Contact forces on a line: energy bounds for AAABC with masses 1 : 3 : 3

Particles on a continuous line, at zero total momentum, have H = Σpᵢ²/2mᵢ − Σgᵢⱼ δ(xᵢ − xⱼ), with ħ = 1, masses m_A = 1, m_B = 3 and m_C = 3, and couplings g_AA = 0, g_AB = 3, g_AC = 2 and g_BC = 3. Like particles are bosons. Bound the bottom E of the spectrum of AAABC, and test its stability.

Bounds given as decimals are rounded outwards (lower ones down, upper ones up), and decimal values of ε down. Percentages come from the printed numbers.

Pairs. If the kinetic energy is shared out as Σaᵢⱼpᵢⱼ², with pᵢⱼ conjugate to xᵢ − xⱼ, each attractive pair contributes at least −g²/4a. With μ the reduced mass, the naive a = 1/(8μ) drops the pairs' overall motion, and Hall and Post's a = (mᵢ + mⱼ)/(2μΣm) does not. Their optimized version also mixes spectators' momenta into each pᵢⱼ (particles are numbered alphabetically). Percentages are gaps to the best upper bound, relative to its size.
The attractive pairs AB, AC and BC get a = (1/6, 1/6, 1/12) and E ≥ 3 × (−27/2) + 3 × (−6) − 27 = −171/2 (174%), or a = (8/27, 8/27, 2/9) and E ≥ 3 × (−243/32) + 3 × (−27/8) − 81/8 = −1377/32 (38%). With p₁₄ = (p₁ − p₄)/2 − (57/160)(p₂ + p₃) − (13/40)p₅, p₁₅ = (p₁ − p₅)/2 − (27/83)(p₂ + p₃) − (49/166)p₄ and p₄₅ = (p₄ − p₅)/2 + (3/62)(p₁ + p₂ + p₃), the shares can be a = (0.41355, 0.28881, 0.25898), rounded down, and E ≥ −35.40 (13%).

Orderings. Cut space into the orderings of the particles, and split each contact's g into shares y and y′ for the two orderings that meet there. In one ordering, give the particles numbers u that step up by y from left to right. Completing the squares |∂ᵢΨ + 2mᵢuᵢΨ|², with Σmu shifted to 0, absorbs those shares and leaves the energy ε = −2[Σmu² − (Σmu)²/Σm], so E ≥ min ε. One choice is y = g/2. Another is Barta's, 2mᵢuᵢ = −∂ᵢ ln ψ for ψ = exp(−Σκᵢⱼ|xᵢ − xⱼ|) with κ = μg, and then ε is ψ's local energy. Mirror images are counted together.
Here κ = 0 (AA), 9/4 (AB), 3/2 (AC) and 9/2 (BC).
ordering | ε for y = g/2 | 2mu from ψ | its ε
AAABC | −27 | −15/4, −15/4, −15/4, 9/4, 9 | −567/16
AAACB | −19 | −15/4, −15/4, −15/4, 0, 45/4 | −675/16
AABAC | −43 | −15/4, −15/4, −9/4, 3/4, 9 | −459/16
AABCA | −283/9 | −15/4, −15/4, −9/4, 6, 15/4 | −447/16
AACAB | −307/9 | −15/4, −15/4, −3, −3/4, 45/4 | −591/16
AACBA | −259/9 | −15/4, −15/4, −3, 27/4, 15/4 | −483/16
ABAAC | −33 | −15/4, −27/4, 3/4, 3/4, 9 | −459/16
ABACA | −397/9 | −15/4, −27/4, 3/4, 6, 15/4 | −447/16
ACAAB | −247/9 | −15/4, −6, −3/4, −3/4, 45/4 | −555/16
BAAAC | −19 | −45/4, 3/4, 3/4, 3/4, 9 | −567/16
Halving is limited by ABACA, where u = (0, 3/2, 3, 4, 5) and E ≥ −2[355/4 − (49/2)²/9] = −397/9 (41%). Barta's choice is limited by AAACB, and gives E ≥ −675/16 (35%).

Best shares. Maximizing min ε, with y + y′ ≥ g at each contact, is a convex problem, whose solution is rounded here. The last column compares its multipliers with the orderings' probabilities in the best one-term trial state, each rounded so that they add up to 1.
ordering | y | ε | probability
AAABC | 0, 0, 1.87, 1.348 | −31.34 | 0.090 / 0.083
AAACB | 0, 0, 1.58, 1.652 | −31.35 | 0.084 / 0.069
AABAC | 0, 1.399, 1.13, 0.931 | −31.34 | 0.086 / 0.091
AABCA | 0, 1.525, 1.449, 1.069 | −31.35 | 0.193 / 0.213
AACAB | 0, 1.183, 0.42, 1.837 | −31.35 | 0.080 / 0.069
AACBA | 0, 1.331, 1.551, 1.163 | −31.34 | 0.189 / 0.194
ABAAC | 0.97, 1.601, 0, 1.055 | −31.35 | 0.060 / 0.062
ABACA | 1.063, 1.475, 0.669, 0.945 | −31.36 | 0.137 / 0.145
ACAAB | 0.837, 0.817, 0, 1.937 | −31.35 | 0.057 / 0.052
BAAAC | 2.03, 0, 0, 1.163 | −31.34 | 0.024 / 0.022
So E ≥ −31.36, and with six decimals in y, E ≥ −31.35 (0.48%, 0.1 s).

Upper bounds. The state exp(−Σ c × gap between neighbours) is continuous if each rate c depends only on the two groups that the gap separates, and an ordering then has weight Π1/c, as does its mirror image.
Barta's ψ has c = 15/4 (A|AABC), 45/4 (B|AAAC), 9 (C|AAAB), 15/2 (AA|ABC), 21/2 (AB|AAC), 39/4 (AC|AAB) and 45/4 (BC|AAA), and the weighted mean of its ε gives E ≤ −31.07. Rates (3.9, 11, 9.1, 7.5, 11, 10, 11) give −31.11, and a sum of six such terms gives −31.20 (3.5 s).

Result. The same method bounds the fragments, whose energies are the break-up thresholds. For the whole cluster, −31.35 ≤ E ≤ −31.20. The thresholds obey E(AABC) ≥ −22.94, E(ABC) + E(AA) ≥ −14.72, E(AAAB) ≥ −10.43 and E(AAB) + E(AC) ≥ −8.36, and the rest are no lower than the last, so AAABC is stable by at least 8.2.